A one-dimensional cluster A₃BC with contact forces

The real line holds three bosons A of mass 4, one particle B of mass 1 and one particle C of mass 1. H = Σpᵢ²/2mᵢ + Σgᵢⱼδ(xᵢ − xⱼ) over ten pairs (ħ = 1), where g(AA) = −1, g(AB) = −3, g(AC) = −1 and g(BC) = −1. Is A₃BC stable, and where is the bottom E of its spectrum?

Decimal bounds, including those on the margin of stability, are rounded outwards (lower ones down, upper ones up). Percentages come from the printed bounds.

A pair of reduced mass μ has the cusp exp(−κ|x|), with κ = −μg: κ(AA) = 1 × 2 = 2, κ(AB) = 3 × 4/5 = 12/5, κ(AC) = 1 × 4/5 = 4/5 and κ(BC) = 1 × 1/2 = 1/2. So A₂ is bound at −½ × 2 × 1 = −1, AB is bound at −½ × 12/5 × 3 = −18/5, AC is bound at −½ × 4/5 × 1 = −2/5 and BC is bound at −½ × 1/2 × 1 = −1/4.

Hall–Post: the internal kinetic energy is the sum of the pairs' relative ones with weights (mᵢ + mⱼ)/14, and each weight divides that pair's energy. That gives E ≥ −3 × 1/(4/7) − 3 × (18/5)/(5/14) − 3 × (2/5)/(5/14) − (1/4)/(1/7) = −203/5 = −40.6000.

Barta: E is at least the least Hψ/ψ of any positive ψ. The product ψ of the ten cusps cancels every δ, and decays in each gap at the rate a = Σκ of the pairs spanning it. With vᵢ = −∂ᵢ ln ψ/mᵢ, the ten orderings up to reflection have
ordering | a | v | Hψ/ψ = −Σ½mv² | probability, rounded to sum to 1
AAABC | 36/5, 52/5, 48/5, 29/10 | −9/5, −4/5, 1/5, 67/10, 29/10 | −3449/100 | 0.1458
AAACB | 36/5, 52/5, 48/5, 77/10 | −9/5, −4/5, 1/5, 19/10, 77/10 | −3929/100 | 0.0549
AABAC | 36/5, 52/5, 17/2, 29/10 | −9/5, −4/5, 19/10, 7/5, 29/10 | −1769/100 | 0.1647
AABCA | 36/5, 52/5, 17/2, 36/5 | −9/5, −4/5, 19/10, 13/10, 9/5 | −1689/100 | 0.0663
AACAB | 36/5, 52/5, 101/10, 77/10 | −9/5, −4/5, 3/10, 3/5, 77/10 | −3817/100 | 0.0522
AACBA | 36/5, 52/5, 101/10, 36/5 | −9/5, −4/5, 3/10, 29/10, 9/5 | −1849/100 | 0.0558
ABAAC | 36/5, 101/10, 17/2, 29/10 | −9/5, −29/10, 2/5, 7/5, 29/10 | −1913/100 | 0.1696
ABACA | 36/5, 101/10, 17/2, 36/5 | −9/5, −29/10, 2/5, 13/10, 9/5 | −1833/100 | 0.0683
ACAAB | 36/5, 17/2, 101/10, 77/10 | −9/5, −13/10, −2/5, 3/5, 77/10 | −3801/100 | 0.0639
BAAAC | 77/10, 101/10, 17/2, 29/10 | −77/10, −3/5, 2/5, 7/5, 29/10 | −3881/100 | 0.1585
The least value, in AAACB, proves E ≥ −3929/100 = −39.2900. The probabilities go as 1/Πa, and averaging with their unrounded values gives E ≤ −27.3203.

The v need not be a gradient. Squaring ∂ᵢ + mᵢvᵢ proves E ≥ −max Σ½mv² whenever the separation speeds of two neighbours, before and after their exchange, add up to at least −2g: 2 for AA, 6 for AB, 2 for AC and 2 for BC. The optimum rounds to this, with v reversed and negated in mirror images.
ordering | v | Σ½mv²
AAABC | −1.74, −0.74, 0.26, 5.8, 3.05 | 28.75685
AAACB | −1.68, −0.68, 0.32, 1.67, 6.42 | 28.77705
AABAC | −2.2, −1.2, 1.68, 2.14, 3.37 | 28.80885
AABCA | −2.22, −1.22, 2.08, 1.71, 2.48 | 28.75965
AACAB | −1.76, −0.76, 0.25, 0.9, 6.29 | 28.7837
AACBA | −2.11, −1.11, −0.23, 2.14, 2.75 | 28.80965
ABAAC | −2.65, −2.39, 0.73, 1.73, 3.12 | 28.81985
ABACA | −2.67, −2.17, 0.53, 1.65, 2.26 | 28.7505
ACAAB | −1.86, −1.2, −0.21, 0.79, 6.29 | 28.75765
BAAAC | −6.43, −0.69, 0.31, 1.31, 2.65 | 28.7603
In BAAAC, for instance, BA has 5.74 + 0.26 = 6 with ABAAC, AA has 2 × 1 = 2 and AC has 1.34 + 0.66 = 2 with BAACA. Hence E ≥ −28.81985.

For an upper bound, let the rate in a gap depend freely on the two groups that it separates: a = 8.3 for A–A₂BC, 6.7 for B–A₃C, 3 for C–A₃B, 11.2 for A₂–ABC, 10.7 for AB–A₂C, 9.5 for AC–A₂B and 8.9 for BC–A₃.
ordering | probability | v | Σ½mv² | contacts Σga
AAABC | 0.1566 | −2.075, −0.725, 0.575, 5.9, 3 | 32.23 | −8.3 − 11.2 − 26.7 − 3 = −49.2
AAACB | 0.0701 | −2.075, −0.725, 0.575, 2.2, 6.7 | 35.19 | −8.3 − 11.2 − 8.9 − 6.7 = −35.1
AABAC | 0.1467 | −2.075, −0.725, 1.7, 1.625, 3 | 20.89 | −8.3 − 33.6 − 28.5 − 3 = −73.4
AABCA | 0.0530 | −2.075, −0.725, 1.7, 1.2, 2.075 | 20.44 | −8.3 − 33.6 − 9.5 − 8.3 = −59.7
AACAB | 0.0583 | −2.075, −0.725, 0.5, 1, 6.7 | 34.23 | −8.3 − 11.2 − 10.7 − 20.1 = −50.3
AACBA | 0.0471 | −2.075, −0.725, 0.5, 2.4, 2.075 | 21.28 | −8.3 − 11.2 − 10.7 − 24.9 = −55.1
ABAAC | 0.1536 | −2.075, −2.4, 0.3, 1.625, 3 | 21.45 | −24.9 − 32.1 − 9.5 − 3 = −69.5
ABACA | 0.0555 | −2.075, −2.4, 0.3, 1.2, 2.075 | 21.00 | −24.9 − 32.1 − 9.5 − 8.3 = −74.8
ACAAB | 0.0688 | −2.075, −1.2, −0.3, 1, 6.7 | 33.96 | −8.3 − 9.5 − 10.7 − 20.1 = −48.6
BAAAC | 0.1903 | −6.7, −1, 0.3, 1.625, 3 | 34.41 | −20.1 − 10.7 − 9.5 − 3 = −43.3
The unrounded entries give E ≤ −28.0320, and sums of 3, 8 and 24 such functions, with identical particles told apart and then symmetrized, give −28.1283, −28.2112 and −28.2370 (4.4 s).

Against E ≤ −28.2370, relative gaps are 44% for Hall–Post, 39% for Barta and 1.9% for the unrounded v, whose bound is −28.7778 (40 ms). Uncertified, the optimum's multipliers (and the trial state) give probability 0.218 (0.197) to BAAAC, 0.170 (0.160) to AAABC and 0.133 (0.149) to ABAAC, the trial state's three likeliest orderings, while ⟨δ⟩ is 4.09 (4.27) for AA, 4.09 (3.90) for AB, 2.16 (2.19) for AC and 2.04 (1.98) for BC.

The same bound on the fragments gives thresholds of at least −23.8782 for C + A₃B, at least −14.1262 for A + A₂BC, at least −11.7169 for AC + A₂B, at least −6.8133 for B + A₃C, at least −5.9385 for AB + A₂C, at least −5.8696 for A₂ + ABC and −17/4 for BC + A₃. So A₃BC is stable, by at least 4.3588, or about 15% of |E|.